Randomly frozen atoms in a harmonic triangular lattice: the zero-point energy

Atoms of mass 1 (A) and 3 (B) on an infinite triangular lattice with A atoms on one sublattice and B atoms on the other two move in two dimensions. A spring along the unit vector d costs ½K(d·(x_i − x_j))², with K = 1 to first neighbours (3 springs per atom). Independently, with probability 1/2, each A atom is frozen in place.
Bound the quantum ground-state energy per atom, e, with ħ = 1.

Bounds and ranges are rounded outwards (lower ends down, upper ends up). Gaps come from the printed bounds.

Let ξ = 1 or 0 be the factor on an A atom's inverse mass, so that ξ_k = ⟨ξᵏ⟩ = 1/2 for every k ≥ 1. With D the force-constant matrix in mass-weighted coordinates, e = ½ tr √D per atom. This is 1.181 to 1.182 if every ξ = 1. It is jointly concave in the ξ's and, as a trace norm, jointly convex in their square roots. By Jensen's inequality, the uniform crystal with ξ = 1/2 gives e ≤ 1.019, and that with ξ = 1/4 = ⟨√ξ⟩² gives e ≥ 0.904.

At most μ₀ = 5/3 modes per atom can have ω > 0. The moments μ_k = tr Dᵏ per atom are sums over closed walks on the atoms. Staying has the matrix weight Σ K ddᵀ/m, and stepping along a spring −K ddᵀ/m. Using one A atom j times brings a factor ξ_j:
μ₁ = 4/3 + 2ξ₁ = 7/3
μ₂ = 14/9 + (4/3)ξ₁ + 6ξ₂ = 47/9
μ₃ = 2 + (13/6)ξ₁ + 6ξ₂ + 18ξ₃ = 181/12
μ₄ = 220/81 + (97/27)ξ₁ + 10ξ₂ + (5/18)ξ₁² + 24ξ₃ + 54ξ₄ = 31481/648

Now 2e sums ω over the modes, and μ_k sums ω²ᵏ. By Hölder's inequality, e ≤ ½√(μ₀μ₁) ≤ 0.9861 and e ≥ ½√(μ₁³/μ₂) ≥ 0.7798. Polynomials that are nonnegative for ω ≥ 0 and have no odd power beyond ω, summed over the modes, do better:
(ω − 1)²(ω − 2)²(ω² + 6ω + 11) = ω⁶ − 12ω⁴ + 75ω² − 108ω + 44 ≥ 0, so 216e ≤ 44μ₀ + 75μ₁ − 12μ₂ + μ₃, or e ≤ 0.9294.
ω(ω − 1)²(ω − 2)²(11ω³ + 66ω² + 139ω + 108) = 11ω⁸ − 114ω⁶ + 411ω⁴ − 740ω² + 432ω ≥ 0, so 864e ≥ 740μ₁ − 411μ₂ + 114μ₃ − 11μ₄, or e ≥ 0.8859.

Such polynomials with n double roots need the moments up to μ_2n, and the best roots are Gauss nodes. The moments are exact, from an expansion in the fluctuations of ξ with the listed number of terms.
n | μ_2n/μ_(2n−1) | terms | e ≥ | e ≤ | gap/upper bound | seconds from n − 1 to n
2 | 3.22 | 669 | 0.894 | 0.926 | 3.5% | 0.005
3 | 3.42 | 2325 | 0.9113 | 0.9194 | 0.88% | 0.008
4 | 3.46 | 7479 | 0.9152 | 0.9187 | 0.38% | 0.02
5 | 3.47 | 22176 | 0.91721 | 0.91829 | 0.12% | 0.07
6 | 3.48 | 64263 | 0.91758 | 0.91820 | 0.068% | 0.2
8 | 3.49 | 501609 | 0.918050 | 0.918152 | 0.011% | 2
10 | 3.50 | 3734670 | 0.918121 | 0.918146 | 0.0027% | 16
In all, 0.918121 ≤ e ≤ 0.918146.

At other probabilities, with n = 9:
probability | μ₁ | μ₂ | e ≥ | e ≤
0.1 | 47/15 | 367/45 | 1.12892 | 1.12945
0.25 | 17/6 | 127/18 | 1.050240 | 1.050480
0.75 | 11/6 | 61/18 | 0.785153 | 0.785164
0.9 | 23/15 | 103/45 | 0.705120 | 0.705122